Handy–Bessis bounds for a superconducting island with Josephson energy −10 cos φ + 6 cos 2φ + 0.8 cos 4φ

A superconducting island has H = 4n² + V in units of its charging energy e²/2C, with V = −10 cos φ + 6 cos 2φ + 0.8 cos 4φ. The phase φ has period 2π, and n = −i d/dφ counts Cooper pairs, with no cut-off. V has local minima of −8.42 at φ ≈ ±1.00; a local maximum of −3.20 at φ = 0; a local maximum of 16.8 at φ = π. Bound the lowest level, E₀.

Bounds, including derived ones, are rounded outwards (lower ones down, upper ones up). Widths come from the printed numbers.

The lowest state has no node, so cₜ = ∫ψ cos tφ dφ are the moments of a positive measure. For a test function h, (H − E)h = R with
  R = −4h″ + (−10 cos φ + 6 cos 2φ + 0.8 cos 4φ − E)h.
At E = E₀, ∫Rψ dφ = 0. Taking h = cos tφ gives
  0.4cₜ₊₄ + 3cₜ₊₂ − 5cₜ₊₁ + [4t² − E]cₜ − 5cₜ₋₁ + 3cₜ₋₂ + 0.4cₜ₋₄ = 0
With c₀ = 1, in terms of E, c₁, c₂ and c₃,
  c₄ = 1.25E + 12.5c₁ − 7.5c₂
  c₅ = 12.5 − 17.5c₁ + 2.5Ec₁ + 12.5c₂ − 8.5c₃
  c₆ = −7.5 − 9.375E − 81.25c₁ + 15.25c₂ + 2.5Ec₂ + 12.5c₃
  c₇ = −93.75 + 15.625E + 279c₁ − 18.75Ec₁ − 175c₂ − 26.25c₃ + 2.5Ec₃
  c₈ = (3384 − 2075E + 50E² − 25750c₁ + 1000Ec₁ + 19750c₂ − 600Ec₂ − 3000c₃)/16

Their Toeplitz matrix must be positive. Where that fails, some h has R > 0, which the integral above forbids at E₀. At E = −7,
  h = 13.7 + 10 cos φ − cos 2φ
  h″ = −10 cos φ + 4 cos 2φ
  R = 42.9 + 8 cos φ + 8.8 cos 2φ + 39 cos 3φ + 7.96 cos 4φ + 4 cos 5φ − 0.4 cos 6φ
R is positive, with minimum 0.49 at φ ≈ ±0.992. As h > 0 too, the local energy E + R/h exceeds E, and E₀ > −7 (Barta).
At E = −4.66,
  h = 72 + 59 cos φ − 7.6 cos 2φ − 6 cos 3φ − cos 4φ
  h″ = −59 cos φ + 30.4 cos 2φ + 54 cos 3φ + 16 cos 4φ
  R = 17.32 − 14.46 cos φ + 3.944 cos 2φ − 0.36 cos 3φ − 3.86 cos 4φ + 10.6 cos 5φ − 6.04 cos 6φ − 2.4 cos 7φ − 0.4 cos 8φ
R is positive, with minimum 1.5 at φ ≈ ±0.815. Also h > 0, so E₀ > −4.66.
At E = −4.44,
  h = −59.5 − 53 cos φ + 6.5 cos 2φ + 5 cos 3φ + cos 4φ
  h″ = 53 cos φ − 26 cos 2φ − 45 cos 3φ − 16 cos 4φ
  R = 20.72 − 26.82 cos φ + 21.46 cos 2φ − 15.5 cos 3φ + 15.34 cos 4φ − 11.2 cos 5φ + 5.6 cos 6φ + 2 cos 7φ + 0.4 cos 8φ
R is positive, with minimum 0.83 at φ ≈ ±1.29. Here h < 0, so the local energy E + R/h is below E, and E₀ < −4.44.
The table has the best bounds found as more moments are used, each with an exactly checked h. Diagonalization guides the search for E. The interval's width is relative to the first excitation energy, E₁ − E₀ ≈ 3.95.

moments up to | largest parity block | E₀ | width | seconds
harmonic 4 | 3 | [−8.5, 16.9] | 6.4 | 0.04
harmonic 6 | 4 | [−6.8, −1.6] | 1.3 | 0.04
harmonic 8 | 5 | [−4.63, −4.46] | 0.043 | 0.05
harmonic 10 | 6 | [−4.573, −4.521] | 0.013 | 0.05
harmonic 12 | 7 | [−4.54726, −4.54683] | 1.1×10⁻⁴ | 0.07
harmonic 14 | 8 | [−4.54710, −4.54699] | 2.8×10⁻⁵ | 0.08
harmonic 16 | 9 | [−4.54704283, −4.54704198] | 2.2×10⁻⁷ | 0.1

Let E* be the lowest level for V = −10 cos φ + 3 cos 2φ + 0.8 cos 4φ. With test functions h,
  R = −4h″ + (−10 cos φ + 3 cos 2φ + 0.8 cos 4φ − E)h
  0.4cₜ₊₄ + 1.5cₜ₊₂ − 5cₜ₊₁ + [4t² − E]cₜ − 5cₜ₋₁ + 1.5cₜ₋₂ + 0.4cₜ₋₄ = 0
  c₄ = 1.25E + 12.5c₁ − 3.75c₂
  c₅ = 12.5 − 13.75c₁ + 2.5Ec₁ + 12.5c₂ − 4.75c₃
  c₆ = (−60 − 75E − 550c₁ − 431c₂ + 40Ec₂ + 200c₃)/16
At E = −5.2,
  h = 43 + 37 cos φ + 3 cos 2φ − cos 3φ − cos 4φ
  h″ = −37 cos φ − 12 cos 2φ + 9 cos 3φ + 16 cos 4φ
  R = 42.7 − 51 cos φ + 12.3 cos 2φ + 19.1 cos 3φ − 25.3 cos 4φ + 18.3 cos 5φ − 0.3 cos 6φ − 0.4 cos 7φ − 0.4 cos 8φ
R is positive, with minimum 1.7 at φ ≈ ±0.605. Also h > 0, so E* > −5.2.
At E = −4.6,
  h = −42 − 50 cos φ − 3 cos 2φ + cos 3φ + cos 4φ
  h″ = 50 cos φ + 12 cos 2φ − 9 cos 3φ − 16 cos 4φ
  R = 52.7 − 68.1 cos φ + 57.5 cos 2φ − 44.4 cos 3φ + 25.5 cos 4φ − 23.5 cos 5φ + 0.3 cos 6φ + 0.4 cos 7φ + 0.4 cos 8φ
R is positive, with minimum 0.80 at φ = 0. Here h changes sign at φ ≈ ±2.65. Kept only where h < 0, so that hR < 0, the test function is a trial state of energy below E, so E* < −4.6.
Moments up to harmonic 16 put E* in [−4.9198729, −4.9198711], and E* − E₀ in [−0.37283092, −0.37282827].